Handy–Bessis bounds for the double well 2x⁶ + 4x⁴ − 4x²

A particle on the whole line has H = ½p² + V, with V = 2x⁶ + 4x⁴ − 4x² and ħ = m = 1. V has local minima of −0.833 at x ≈ ±0.622; a local maximum of 0 at x = 0. Bound the lowest level, E₀.

Bounds, including derived ones, are rounded outwards (lower ones down, upper ones up). Widths come from the printed numbers.

The lowest state has no node, so μₜ = ∫xᵗψ dx are the moments of a positive measure. For a test function h, (H − E)h = R with
  R = −0.5h″ + (2x⁶ + 4x⁴ − 4x² − E)h.
At E = E₀, ∫Rψ dx = 0. Taking h = xᵗ for even t gives
  2μₜ₊₆ + 4μₜ₊₄ − 4μₜ₊₂ − Eμₜ − 0.5t(t − 1)μₜ₋₂ = 0
With μ₀ = 1, in terms of E, μ₂ and μ₄,
  μ₆ = 0.5E + 2μ₂ − 2μ₄
  μ₈ = 0.5 − E − 4μ₂ + 0.5Eμ₂ + 6μ₄
  μ₁₀ = −1 + 3E + 15μ₂ − Eμ₂ − 16μ₄ + 0.5Eμ₄
  μ₁₂ = 3 − 8E + 0.25E² − 38μ₂ + 4Eμ₂ + 51.5μ₄ − 2Eμ₄
  μ₁₄ = −8 + 29.25E − E² + 134μ₂ − 12Eμ₂ + 0.25E²μ₂ − 163μ₄ + 8Eμ₄

Their Hankel matrix must be positive. For instance,
  μ₂μ₆ − μ₄² = 0.5Eμ₂ + 2μ₂² − 2μ₂μ₄ − μ₄² ≥ 0
  μ₄μ₈ − μ₆² = −0.25E² − 2Eμ₂ + 0.5μ₄ + Eμ₄ − 4μ₂² + 4μ₂μ₄ + 0.5Eμ₂μ₄ + 2μ₄² ≥ 0
Where that fails, some h has R > 0, which the integral above forbids at E₀. At E = −0.36,
  h = x⁴ − 6x² + 9.5
  h″ = 12x² − 12
  R = 2x¹⁰ − 8x⁸ − 9x⁶ + 62.36x⁴ − 46.16x² + 9.42
R is positive, with minimum 0.14 at x ≈ ±0.653. As h > 0 too, the local energy E + R/h exceeds E, and E₀ > −0.36 (Barta).
At E = 1.3,
  h = x⁶ − 10x⁴ + 40x² − 34
  h″ = 30x⁴ − 120x² + 80
  R = 2x¹² − 16x¹⁰ + 36x⁸ + 130.7x⁶ − 298x⁴ + 144x² + 4.2
R is positive, with minimum 2.5 at x ≈ ±0.976. Here h changes sign at x ≈ ±1.07. Kept only where h < 0, so that hR < 0, the test function is a trial state of energy below E, so E₀ < 1.3.
The table has the best bounds found as more moments are used, each with an exactly checked h. Diagonalization guides the search for E. The interval's width is relative to the first excitation energy, E₁ − E₀ ≈ 2.13.

moments up to | largest parity block | E₀ | width | seconds
x⁶ | 2 | ≥ −0.9 | — | 0.01
x⁸ | 3 | ≥ −0.9 | — | 0.02
x¹⁰ | 3 | ≥ −0.3 | — | 0.02
x¹² | 4 | [0.09, 1.1] | 0.47 | 0.02
x¹⁴ | 4 | [0.09, 0.50] | 0.19 | 0.03
x¹⁶ | 5 | [0.371, 0.50] | 0.061 | 0.02
x²⁰ | 6 | [0.384, 0.416] | 0.015 | 0.04
x²⁴ | 7 | [0.4083, 0.4117] | 0.0016 | 0.04
x²⁸ | 8 | [0.40965, 0.41007] | 2.0×10⁻⁴ | 0.05
x³² | 9 | [0.40965, 0.409736] | 4.0×10⁻⁵ | 0.06
x⁴⁰ | 11 | [0.40971733, 0.4097184] | 5.0×10⁻⁷ | 0.09

Any positive factor may multiply both the measure and the test function, which changes the recursion. With moments up to x¹⁶, and factors scaled to the diagonalized state's size:

factor | E₀ | width
exp(−0.5x²) | [0.33, 0.443] | 0.053
exp(−x²) | [0.365, 0.418] | 0.025
exp(−3x²) | [0.381, 0.4142] | 0.016
exp(−0.4x⁴) | [0.4088, 0.420] | 0.0053
exp(−x⁴) | ≤ 0.4109 | —
exp(−3x⁴) | ≤ 0.61 | —

With the factor exp(−0.4x⁴),
  R = −0.5h″ + 1.6x³h′ + (0.72x⁶ + 4x⁴ − 1.6x² − E)h
  0.72μₜ₊₆ + 4μₜ₊₄ + 1.6(t − 1)μₜ₊₂ − Eμₜ − 0.5t(t − 1)μₜ₋₂ = 0
At E = 0.34,
  h = x⁶ − 1.6x⁴ − 5x² + 12.2
  h′ = 6x⁵ − 6.4x³ − 10x
  h″ = 30x⁴ − 19.2x² − 10
  R = 0.72x¹² + 2.848x¹⁰ − 2x⁸ − 19.236x⁶ + 26.344x⁴ − 8.22x² + 0.852
R is positive, with minimum 0.11 at x ≈ ±0.448. Also h > 0, so E₀ > 0.34.
At E = 0.423,
  h = x⁸ − 5x⁶ + 5.94x⁴ + 12x² − 28.4
  h′ = 8x⁷ − 30x⁵ + 23.76x³ + 24x
  h″ = 56x⁶ − 150x⁴ + 71.28x² + 24
  R = 0.72x¹⁴ + 0.4x¹² − 4.5232x¹⁰ − 8.023x⁸ + 30.179x⁶ − 21.91262x⁴ + 4.724x² + 0.0132
R is positive, with minimum 0.013 at x = 0. Here h changes sign at x ≈ ±1.59, so E₀ < 0.423.

moments up to | E₀ with this factor | width | seconds
x⁶ | ≥ −0.2 | — | 0.01
x⁸ | [−0.2, 0.57] | 0.36 | 0.02
x¹⁰ | [0.18, 0.57] | 0.18 | 0.02
x¹² | [0.35, 0.57] | 0.10 | 0.02
x¹⁴ | [0.35, 0.420] | 0.033 | 0.02
x¹⁶ | [0.4088, 0.420] | 0.0053 | 0.03
x²⁰ | [0.409701, 0.409735] | 1.6×10⁻⁵ | 0.04
x²⁴ | [0.4097159, 0.4097214] | 2.6×10⁻⁶ | 0.04
x²⁸ | [0.40971737, 0.40971778] | 1.9×10⁻⁷ | 0.05

E₀ is concave in the coefficient of x⁴ in V, with slope ⟨x⁴⟩. The same method gives E₀ ≥ 0.3722358 at 3.7 and E₀ ≥ 0.4454086 at 4.3. The chords to E₀ ≤ 0.40971778 at 4 put ⟨x⁴⟩ in [0.1189, 0.1250], and diagonalization gives 0.1219.

Let E* be the lowest level for odd states. With test functions x exp(−0.4x⁴) h,
  R = −0.5h″ + (1.6x³ − x⁻¹)h′ + (0.72x⁶ + 4x⁴ − E)h
  0.72μₜ₊₆ + 4μₜ₊₄ + 1.6tμₜ₊₂ − Eμₜ − 0.5t(t + 1)μₜ₋₂ = 0
  μ₆ = (25E − 100μ₄)/18
  μ₈ = (675 − 1250E + 225Eμ₂ + 4280μ₄)/162
  μ₁₀ = (−33750 + 44500E + 20250μ₂ − 11250Eμ₂ − 142000μ₄ + 2025Eμ₄)/1458
At E = 2.4,
  h = x⁴ − 4x² + 4.98
  h′ = 4x³ − 8x
  h″ = 12x² − 8
  R = 0.72x¹⁰ + 1.12x⁸ − 6.0144x⁶ + 4.72x⁴ − 0.4x² + 0.048
R is positive, with minimum 0.039 at x ≈ ±0.216. Also h > 0, so E* > 2.4.
At E = 2.6,
  h = x⁶ − 9x⁴ + 29x² − 33.5
  h′ = 6x⁵ − 36x³ + 58x
  h″ = 30x⁴ − 108x² + 58
  R = 0.72x¹² − 2.48x¹⁰ − 5.52x⁸ + 31.68x⁶ − 38.8x⁴ + 14.6x² + 0.1
R is positive, with minimum 0.10 at x = 0. Here h changes sign at x ≈ ±1.80, so E* < 2.6.
Moments up to x²⁸ put E* in [2.53958315, 2.5395843], and E* − E₀ in [2.12986537, 2.12986693].